Freezing one spin at a time: a lower bound for a C₁₄H₁₂ dianion with two hexagons in the Hubbard model

The neutral parent is C₁₄H₁₂, with the SMILES C=Cc1cccc(-c2ccccc2)c1. Its 14 carbons, numbered in that order, have one π orbital each, and the 15 bonds are 1–2–…–13, 3–14, 7–14 and 8–13. The Hamiltonian is H = −t Σ hᵢⱼ + U Σ nᵢ↑nᵢ↓, where hᵢⱼ = Σσ (c†ᵢσ cⱼσ + h.c.) hops along a bond. Here t = 1 and U = 3, so energies are in units of t.

We bound E₀, the lowest energy of this finite lattice model with 16 π electrons, from below using only 14×14 matrices.

Bounds are rounded outwards (lower ones down, upper ones up), unless marked “about”. Gaps and percentages come from the printed numbers.

The Hückel levels are ±2.3143, ±1.9864, ±1.5017, ±1.2151, ±1, ±0.7500 and ±0.6358, so 16 free electrons close a shell below a gap of 0.1142. Minimizing the one-body part and the interaction separately gives about −11.54. From above, the best determinant found, with Sᶻ = 1, gives −4.247 and a matrix-product state of bond dimension 200 gives E₀ ≤ −5.713, a correlation energy of 1.466.

Every multiplet has a state with eight electrons of each spin. Write H = H↑ + H↓, where H↑ has the up spins' one-body terms and half of the interaction. The down electrons don't move in H↑ (a Falicov–Kimball model), so its minimum is found by freezing them on eight atoms, raising those by 1.5, and filling the lowest eight levels. H↓ has the same minimum. There are 3,003 patterns, in 1,839 symmetry classes, and all were bounded in interval arithmetic in 0.2 s. These are the lowest eight and the highest two. A bond is cut if just one of its ends holds a frozen electron.

frozen on | equivalent patterns | bonds cut | moving electrons there | energy ≥
{3, 5, 7, 8, 9, 10, 11, 13} | 2 | 9 | 3.04 | −3.4264
{3, 5, 7, 9, 10, 11, 12, 13} | 1 | 10 | 3.06 | −3.4148
{3, 5, 7, 8, 9, 10, 11, 12} | 2 | 9 | 3.06 | −3.3959
{3, 5, 7, 8, 9, 10, 12, 13} | 1 | 9 | 3.07 | −3.3936
{3, 5, 6, 7, 8, 9, 11, 13} | 1 | 9 | 3.03 | −3.3772
{3, 4, 5, 7, 8, 9, 11, 13} | 1 | 9 | 3.05 | −3.3637
{3, 5, 6, 7, 9, 10, 11, 13} | 2 | 10 | 3.06 | −3.3587
{3, 5, 7, 8, 9, 11, 13, 14} | 1 | 9 | 3.07 | −3.3570
{1, 2, 8, 9, 10, 11, 12, 13} | 1 | 2 | 3.67 | −2.5983
{1, 2, 3, 4, 5, 6, 7, 14} | 1 | 1 | 3.75 | −2.5256

With {3, 5, 7, 8, 9, 10, 11, 13} frozen, the filled levels are −1.595, −1.145, −1.001, −0.569, −0.441, 0.060, 0.445 and 0.819, and the next is 1.847. Before rounding, the filled levels add up to the table's first energy, so E₀ ≥ 2×(−3.4264) = −6.8528. That closes 80% of the distance from −11.54 to the upper bound and leaves 78% of the correlation energy.

Nothing yet makes the frozen and the moving electrons share one density, as the two spins do at Sᶻ = 0 in any multiplet. Adding Σ wᵢ(nᵢ↑ − nᵢ↓) to H↑ and subtracting it from H↓ leaves H unchanged, and keeps the halves mirror images. A moving electron now pays wᵢ and a frozen one −wᵢ. The table gives mean densities per spin and atom for the pattern above, each rounded on its own, and tuned values of w, with w₁ = 0.

equivalent atoms | frozen | moving | trial state | w
1 | 0 | 0.97 | 0.58 | 0
2 | 0 | 0.85 | 0.58 | −0.08
3 | 1 | 0.33 | 0.58 | −0.12
4 | 0 | 0.79 | 0.59 | −0.06
5 | 1 | 0.25 | 0.56 | −0.09
6 | 0 | 0.79 | 0.59 | −0.05
7 | 1 | 0.30 | 0.58 | −0.1
8 | 1 | 0.52 | 0.59 | −0.1
9, 13 | 1 | 0.38 | 0.55 | −0.07
10, 12 | 1/2 | 0.63 | 0.54 | −0.09
11 | 1 | 0.38 | 0.58 | −0.08
14 | 0 | 0.80 | 0.59 | −0.05

lowest patterns now | bonds cut | filled levels' sum ≥ | Σw over the pattern | energy ≥
{3, 5, 6, 7, 8, 9, 11, 13} | 9 | −3.9267 | −0.68 | −3.2467
{2, 5, 8, 9, 10, 12, 13, 14} | 9 | −3.8864 | −0.64 | −3.2464
{2, 5, 8, 9, 10, 11, 12, 14} | 9 | −3.8935 | −0.65 | −3.2435
{3, 5, 7, 8, 9, 10, 11, 13} | 9 | −3.9625 | −0.72 | −3.2425
{3, 5, 7, 9, 10, 11, 12, 13} | 10 | −3.9519 | −0.71 | −3.2419
{1, 3, 4, 5, 6, 7, 9, 12} | 9 | −3.8206 | −0.58 | −3.2406

So E₀ ≥ 2×(−3.2467) = −6.4934, and the gap shrinks by 32%, to 53% of the correlation energy. For other U and electron numbers N the same steps give:

U | N | a lowest pattern at w = 0 | bonds cut | E₀ ≥ | with tuned w | E₀ ≤ (determinant)
−4 | 16 | {1, 2, 4, 6, 8, 10, 12, 14} | 14 | −41.306 | −41.079 | −38.527
0.5 | 16 | {5, 7, 8, 9, 10, 11, 12, 13} | 4 | −15.509 | −15.359 | −15.217
2 | 16 | {3, 5, 7, 8, 9, 10, 11, 13} | 9 | −10.034 | −9.739 | −8.488
4 | 16 | {3, 5, 7, 8, 9, 10, 11, 13} | 9 | −3.934 | −3.530 | −0.613
8 | 16 | {3, 5, 7, 8, 9, 10, 11, 13} | 9 | 6.231 | 6.738 | 10.242
16 | 16 | {2, 3, 4, 6, 7, 8, 11, 14} | 7 | 23.671 | 24.170 | 27.381
3 | 14 | {1, 3, 5, 7, 9, 11, 13} | 15 | −11.413 | −11.413 | −8.848
3 | 18 | {3, 6, 7, 8, 9, 10, 11, 12, 13} | 5 | −1.549 | −1.055 | 1.092